Where Temple's bound loses for ¹Σ⁺, ³Σ⁺ and ³Π in BeLiHe⁷⁺ (line with spacings R and 2R, R = 0.8 bohr)

Two electrons move in the continuum around fixed nuclei: He, Li and Be lie on a line in that order, with spacings R and 2R, where R = 0.8. In atomic units Ĥ = h₁ + h₂ + 1/r₁₂, with h = −∇²/2 − 2/r_He − 3/r_Li − 4/r_Be. Energies omit the nuclear repulsion, 6/0.8 + 12/1.6 + 8/2.4 ≈ 18.333. The point group is C∞v, of whose rotations about the z axis only multiples of 45° are used to sort the states. In each of the sectors ¹Σ⁺ (totally symmetric), ³Σ⁺ and ³Π (transforming like x), the levels are E₀ ≤ E₁ ≤ …, with each multiplet counted once. How is a trial function's residual spread over kinetic energy, and what does weighting it gain?

Bounds are rounded outwards (lower ones and ρ down, upper ones up), and gaps and percentages come from the printed numbers. Gaps, w and w·m are rounded up, and shares of ‖r‖² down.

Certified lower bounds on the levels of h include −10.757 (1σ), −9.556 (2σ), −6.115 (3σ), −4.975 (1π) and −4.134 (2π). Their sums bound the levels of Ĥ, as the repulsion is positive. Bazley's projection, 1/r₁₂ ≥ (Q r₁₂ Q)⁻¹ with Q spanned by the pairs of 36 orbitals, restores part of it:

sector | some low configurations without repulsion | Bazley's E₀ ≥ | Bazley's E₁ ≥
¹Σ⁺ | (1σ)² −21.514, 1σ 2σ −20.313, (2σ)² −19.112 | −19.803 | −19.290
³Σ⁺ | 1σ 2σ −20.313, 1σ 3σ −16.872, 2σ 3σ −15.671 | −19.711 | −16.303
³Π | 1σ 1π −15.732, 1σ 2π −14.891, 2σ 1π −14.531 | −15.069 | −14.128

For a normalized ψ of K symmetrized correlated Gaussians, λ = ⟨Ĥ⟩ is an upper bound and r = (Ĥ − λ)ψ is the residual. If λ < ρ ≤ E₁, then (Ĥ − E₀)(Ĥ − ρ) ≥ 0, which gives Temple's E₀ ≥ λ − ‖r‖²/(ρ − λ). Even with half its kinetic energy, h is certified to stay above −23. So with T the electrons' kinetic energy and any s > 0, Ĥ + c ≥ (T + s)/2 for c = 46 + s/2. Dividing the product by Ĥ + c discounts the residual's short wavelengths, and gives the weighted bound E₀ ≥ λ − μ(ρ + c)/(ρ − λ) for a certified μ ≥ 2⟨r|(T + s)⁻¹|r⟩. Both norms are rounded up far enough to cover the rounding of λ.

Both norms come from m(t) = ⟨r|exp(−tT)|r⟩, in which kinetic energies above about 1/t are damped: ‖r‖² = m(0), and μ must be at least 2∫exp(−st)m(t)dt over t > 0. That integrand is convex, so trapezoids overestimate it, and any μ ≥ Σ w·m will do. The weight w is exp(−st) times the lengths of the intervals beside t, with 2/s for the unbounded one. Each sector's first table has m for several bases, and that sum for the largest, all rounded up. Its second compares some smaller bases' gaps with their error, estimated by the height δ of their λ above the best one.

¹Σ⁺ has ρ = −19.29, s = 10 and c = 51:

t | m, K = 16 | m, K = 64 | m, K = 256 | w | w·m
0 | 39.1 | 10.1 | 1.13 | 1.00×10⁻⁶ | 1.13×10⁻⁶
1×10⁻⁶ | not computed | not computed | 0.0777 | 5.00×10⁻⁶ | 3.89×10⁻⁷
5×10⁻⁶ | not computed | not computed | 0.0256 | 1.90×10⁻⁵ | 4.87×10⁻⁷
2×10⁻⁵ | not computed | 1.47 | 0.00999 | 9.50×10⁻⁵ | 9.50×10⁻⁷
0.0001 | 15.3 | 0.399 | 0.00291 | 0.000480 | 1.40×10⁻⁶
0.0005 | 5.78 | 0.111 | 0.000803 | 0.00190 | 1.53×10⁻⁶
0.002 | 1.94 | 0.0335 | 0.000274 | 0.00932 | 2.56×10⁻⁶
0.01 | 0.402 | 0.00769 | 5.76×10⁻⁵ | 0.0435 | 2.51×10⁻⁶
0.05 | 0.0615 | 0.00114 | 6.50×10⁻⁶ | 0.116 | 7.54×10⁻⁷
0.2 | 0.0115 | 0.000150 | 6.14×10⁻⁷ | 0.0474 | 2.92×10⁻⁸

The sum is at most 1.18×10⁻⁵. With μ = 1.18×10⁻⁵ and λ = −19.746807 the gap is 1.18×10⁻⁵·31.71/0.456807 ≤ 0.000820, against Temple's 1.13/0.456807 ≤ 2.48. So E₀ ∈ [−19.747627, −19.746807].

K | λ | δ | ‖r‖² | μ | Temple gap/δ | weighted gap/δ
4 | −19.393 | 0.354 | 76.2 | 0.472 | 2090 | 410
8 | −19.614 | 0.133 | 52.8 | 0.155 | 1225 | 114
16 | −19.714 | 0.0328 | 39.1 | 0.0655 | 2811 | 149

³Σ⁺ has ρ = −16.303, s = 10 and c = 51:

t | m, K = 16 | m, K = 64 | m, K = 256 | w | w·m
0 | 30.3 | 6.32 | 1.07 | 2.00×10⁻⁷ | 2.14×10⁻⁷
2×10⁻⁷ | not computed | not computed | 0.154 | 1.00×10⁻⁶ | 1.54×10⁻⁷
1×10⁻⁶ | not computed | not computed | 0.0340 | 4.80×10⁻⁶ | 1.64×10⁻⁷
5×10⁻⁶ | not computed | 1.36 | 0.00923 | 1.90×10⁻⁵ | 1.76×10⁻⁷
2×10⁻⁵ | not computed | 0.458 | 0.00351 | 9.50×10⁻⁵ | 3.34×10⁻⁷
0.0001 | 8.22 | 0.153 | 0.00106 | 0.000480 | 5.09×10⁻⁷
0.0005 | 2.61 | 0.0421 | 0.000326 | 0.00190 | 6.20×10⁻⁷
0.002 | 0.926 | 0.0129 | 0.000109 | 0.00932 | 1.02×10⁻⁶
0.01 | 0.177 | 0.00281 | 2.07×10⁻⁵ | 0.0435 | 9.01×10⁻⁷
0.05 | 0.0297 | 0.000412 | 2.39×10⁻⁶ | 0.116 | 2.78×10⁻⁷
0.2 | 0.00427 | 4.92×10⁻⁵ | 2.19×10⁻⁷ | 0.0474 | 1.04×10⁻⁸

The sum is at most 4.39×10⁻⁶. With μ = 4.39×10⁻⁶ and λ = −19.6758755 the gap is 4.39×10⁻⁶·34.697/3.3728755 ≤ 0.0000452, against Temple's 1.07/3.3728755 ≤ 0.318. So E₀ ∈ [−19.6759207, −19.6758755].

K | λ | δ | ‖r‖² | μ | Temple gap/δ | weighted gap/δ
4 | −19.381 | 0.295 | 76.2 | 0.462 | 84 | 18
8 | −19.596 | 0.0799 | 52.6 | 0.146 | 200 | 19
16 | −19.660 | 0.0159 | 30.3 | 0.0320 | 568 | 21
32 | −19.6738 | 0.00208 | 13.4 | 0.00452 | 1911 | 22
64 | −19.67565 | 0.000226 | 6.32 | 0.000547 | 8292 | 25

³Π has ρ = −14.128, s = 10 and c = 51 (its Gaussians also reach ³Φ, which Bazley's bound puts above −12.817):

t | m, K = 16 | m, K = 64 | m, K = 256 | w | w·m
0 | 21.2 | 4.76 | 1.38 | 1.00×10⁻⁶ | 1.38×10⁻⁶
1×10⁻⁶ | not computed | not computed | 0.0994 | 5.00×10⁻⁶ | 4.97×10⁻⁷
5×10⁻⁶ | not computed | not computed | 0.0279 | 1.90×10⁻⁵ | 5.31×10⁻⁷
2×10⁻⁵ | not computed | 0.342 | 0.0134 | 9.50×10⁻⁵ | 1.28×10⁻⁶
0.0001 | 4.63 | 0.132 | 0.00634 | 0.000480 | 3.05×10⁻⁶
0.0005 | 1.35 | 0.0502 | 0.00256 | 0.00190 | 4.87×10⁻⁶
0.002 | 0.559 | 0.0186 | 0.00102 | 0.00932 | 9.51×10⁻⁶
0.01 | 0.192 | 0.00515 | 0.000264 | 0.0435 | 1.15×10⁻⁵
0.05 | 0.0400 | 0.000942 | 3.83×10⁻⁵ | 0.116 | 4.45×10⁻⁶
0.2 | 0.00666 | 0.000114 | 3.78×10⁻⁶ | 0.0474 | 1.80×10⁻⁷

The sum is at most 3.73×10⁻⁵. With μ = 3.73×10⁻⁵ and λ = −15.04417 the gap is 3.73×10⁻⁵·36.872/0.91617 ≤ 0.00151, against Temple's 1.38/0.91617 ≤ 1.51. So E₀ ∈ [−15.04568, −15.04417].

K | λ | δ | ‖r‖² | μ | Temple gap/δ | weighted gap/δ
2 | −14.592 | 0.452 | 74.0 | 0.599 | 353 | 105
4 | −14.875 | 0.169 | 52.5 | 0.196 | 416 | 57
8 | −14.982 | 0.0622 | 37.1 | 0.0848 | 698 | 59
16 | −15.029 | 0.0152 | 21.2 | 0.0255 | 1548 | 69

At most 2.72 m(t) of ‖r‖² can lie at kinetic energies T < 1/t, so the rest lies higher. That share is shown for the largest basis, using a lower bound on its ‖r‖². The table also gives the factors by which the error and the two norms fall as K grows, and the enclosure's width relative to the ionization energy (the ion's ground energy, from a separate trial function, less this level's upper bound: −10.740 + 19.746 = 9.006 for ¹Σ⁺, −10.740 + 19.675 = 8.935 for ³Σ⁺, −10.740 + 15.044 = 4.304 for ³Π).

sector | share of ‖r‖² | K | δ falls by | μ by | ‖r‖² by | width | seconds for the largest basis
¹Σ⁺ | 1 − 2.72·0.0777/1.12 ≥ 81% at T > 1000000 | 4 → 16 | 11 | 7.2 | 1.9 | 0.0091% | 18
³Σ⁺ | 1 − 2.72·0.0340/1.06 ≥ 91% at T > 1000000 | 16 → 64 | 70 | 59 | 4.8 | 0.00051% | 18
³Π | 1 − 2.72·0.0994/1.37 ≥ 80% at T > 1000000 | 4 → 16 | 11 | 7.7 | 2.5 | 0.035% | 30